Moment hierarchy for the transverse-field Ising ferromagnet on the frustrated bilayer square lattice, J = (−1, −1, −1), h = 5

Spins 1/2 with Pauli matrices X, Y, Z sit on the infinite frustrated bilayer square lattice. Its 2D cell has two sites (A1, A2), and A1(1,0) is A1 shifted by (1,0) cells. Each cell's nine bonds form three symmetry classes:
class 1, J₁ = −1: A1–A1(1,0), A1–A1(0,1), A2–A2(1,0), A2–A2(0,1) (in a layer, making separate nets)
class 2, J₂ = −1: A1–A2 (rungs, making dimers)
class 3, J₃ = −1: A1–A2(1,0), A1–A2(−1,0), A1–A2(0,1), A1–A2(0,−1) (diagonals between the layers, making separate nets)
H = Σ J ZᵢZⱼ − h Σ Xᵢ counts each bond once, with h = 5. Bound the ground-state energy per site, e.

Bounds and proved ranges are rounded outwards (lower ends down, upper ends up). Gaps and percentages come from the printed numbers.

Let z₁, z₂, z₃ be the means of ⟨ZZ⟩ over each class and x that of ⟨X⟩ over the sites. Then e = −2z₁ − 0.5 z₂ − 2z₃ − 5x. Squares give a first bound. Products are symmetrized, so that anticommuting strings cancel, and a string outside H is bounded by ±1.
Call A1 site 0 and A1(1,0), A1(−1,0), A1(0,1), A1(0,−1), A2, A2(1,0), A2(−1,0), A2(0,1), A2(0,−1) sites 1 to 9, with T₁ = Z₀Z₁+Z₀Z₂+Z₀Z₃+Z₀Z₄, T₂ = Z₀Z₅, T₃ = Z₀Z₆+Z₀Z₇+Z₀Z₈+Z₀Z₉ and T₄ = X₀. For V = −1.39 + 0.11 T₁ + 0.14 T₂ + 0.11 T₃ + T₄,
  0 ≤ V² = 1.9321 − 0.3058 T₁ − 0.3892 T₂ − 0.3058 T₃ − 2.78 T₄ + 0.0121 T₁² + 0.0308 T₁T₂ + 0.0242 T₁T₃ + 0.22 T₁T₄ + 0.0196 T₂² + 0.0308 T₂T₃ + 0.28 T₂T₄ + 0.0121 T₃² + 0.22 T₃T₄ + T₄².
On average T₁ = 4z₁, T₂ = z₂, T₃ = 4z₃, T₄ = x, T₁² ≤ 16, T₁T₂ = 4z₃, T₁T₃ ≤ 12 + 4z₂, T₁T₄ = 0, T₂² = 1, T₂T₃ = 4z₁, T₂T₄ = 0, T₃² ≤ 16, T₃T₄ = 0 and T₄² = 1, so −1.1 z₁ − 0.2924 z₂ − 1.1 z₃ − 2.78 x ≥ −3.6293.
Multiplying by 1.799 gives e ≥ −6.52912 + R, with the remainder R = −0.0211 z₁ + 0.02603 z₂ − 0.0211 z₃ + 0.00122 x (rounded away from zero). Since z₁ ≤ 1, z₂ ≥ −1, z₃ ≤ 1 and x ≥ −1, R ≥ −0.06945. So e ≥ −6.5986.

Any state bounds e from above. These repeat a unit along the given cell vectors, perhaps with commuting or disjoint gates on top, so that interval arithmetic can evaluate them on the infinite lattice.
optimized unit | repeated by | e ≤
two unentangled spins | (1,0) (0,1) | −5.8888
two spins with 9 commuting gates exp(−iθSᶻSᶻ), one a bond, in local axes | (1,0) (0,1) | −5.9031
one 16-site cluster | (2,−2) (1,3) | −5.8985
one 16-site cluster joined by four 4-site gates | (2,2) (2,−2) | −5.9020

The matrix ⟨P†Q⟩ over any list of operators is positive semidefinite in every state. A ground state averaged over symmetries keeps its energy, so entries can be equated under translations and 16 point operations, and many vanish or coincide by spin symmetries and time reversal. Optimizing over the remaining entries, or moments, is a semidefinite program, whose dual certificate is verified in interval arithmetic. The list is centred on A1, with 1 included, and reach is the sum of an operator's sites' distances from the centre, in bonds. For example, with A1, A1(1,0), A2, A2(1,0) as sites 0 to 3, the matrix's real part includes
P \ Q | Z₀ | Z₁ | Z₂ | Z₃ | iY₀
Z₀ | 1 | z₁ | z₂ | z₃ | x
Z₁ | z₁ | 1 | z₃ | z₂ | 0
Z₂ | z₂ | z₃ | 1 | z₁ | 0
Z₃ | z₃ | z₂ | z₁ | 1 | 0
iY₀ | x | 0 | 0 | 0 | 1

rung | operators added (how many) | moments | e ≥ | relative gap to −5.9031 | uncertified z₁, z₂, z₃, x | seconds
1 | X, Y, Z to reach 1 (30); H's own bond strings to reach 1 (9) | 33 | −6.0350 | 2.2% | 0.66, 0.66, 0.66, 0.61 | <0.1
2 | X, Y, Z to reach 4 (246); H's own bond strings to reach 4 (77) | 336 | −5.9538 | 0.86% | 0.68, 0.69, 0.68, 0.58 | 0.5
3 | other Pauli strings on bonds to reach 2 (168) | 987 | −5.9160 | 0.22% | 0.67, 0.68, 0.67, 0.58 | 2
4 | products of spins two steps apart to reach 2 (360) | 3158 | −5.9101 | 0.12% | 0.68, 0.68, 0.68, 0.57 | 16

Starting from rung 3's −5.9160, each group of operators is either dropped or extended by one shell, and the extensions' gains were used to choose rung 4:
operators | e ≥ if dropped | next reach (how many) | moments | e ≥ if extended
X, Y, Z | −5.9451 | 5 (366) | 1253 | −5.9149
H's own bond strings | −5.9163 | 5 (157) | 1251 | −5.9159
other Pauli strings on bonds | −5.9538 | 3 (552) | 2168 | −5.9108
products of spins two steps apart | absent | 2 (360) | 3158 | −5.9101
Dropping other Pauli strings on bonds costs most, 0.0378 or 293% of that rung's gap. Of the extensions that were run, that of products of spins two steps apart gains most, 0.0059 or 46% of that rung's gap.

Rung 4 raises the −6.5986 worked out above to −5.9101, with a separate certificate that isn't printed. So −5.9101 ≤ e ≤ −5.9031, which is 0.0143 to 0.0213 below the unentangled state's −5.8888. Quantum Monte Carlo on 968 sites at temperature 1/10 gives an uncertified −5.9071 ± 0.0014. Minimizing and maximizing a mean under rung 3 and e ≤ −5.9031 bounds it too.
symmetry-averaged mean | rung 4, uncertified | best trial state | proved range
z₁ | 0.676 | 0.681 | 0.608 to 0.734
z₂ | 0.679 | 0.682 | 0.608 to 0.738
z₃ | 0.676 | 0.681 | not run
x | 0.573 | 0.567 | 0.520 to 0.633
ZZ on A1–A1(1,1) (2 steps) | 0.669 | not run | 0.595 to 0.731
ZZ on A1–A2(1,1) (2 steps) | 0.669 | not run | 0.595 to 0.731
ZZ on A1–A1(2,1) (3 steps) | 0.668 | not run | 0.587 to 0.728
ZZ on A1–A2(2,1) (3 steps) | 0.668 | not run | not run
ZZ on A1–A1(2,2) (4 steps) | 0.668 | not run | not run

At other values of h, rung 3 and a state with commuting gates, its repeating unit and angles chosen afresh for each row, give these bounds, beside the rung's uncertified means:
h | e ≥ | e ≤ | relative gap | z₁ | z₂ | z₃ | x | ZZ on A1–A1(1,1)
2 | −4.7231 | −4.7225 | 0.013% | 0.95 | 0.95 | 0.95 | 0.22 | 0.95
3 | −5.0039 | −5.0017 | 0.044% | 0.89 | 0.89 | 0.89 | 0.34 | 0.89
4 | −5.4004 | −5.3945 | 0.11% | 0.80 | 0.80 | 0.80 | 0.46 | 0.79
6 | −6.5538 | −6.5306 | 0.36% | 0.52 | 0.53 | 0.52 | 0.70 | 0.51
7 | −7.3170 | −7.2822 | 0.48% | 0.34 | 0.35 | 0.34 | 0.83 | 0.31
9 | −9.1645 | −9.1453 | 0.21% | 0.09 | 0.11 | 0.09 | 0.97 | 0.04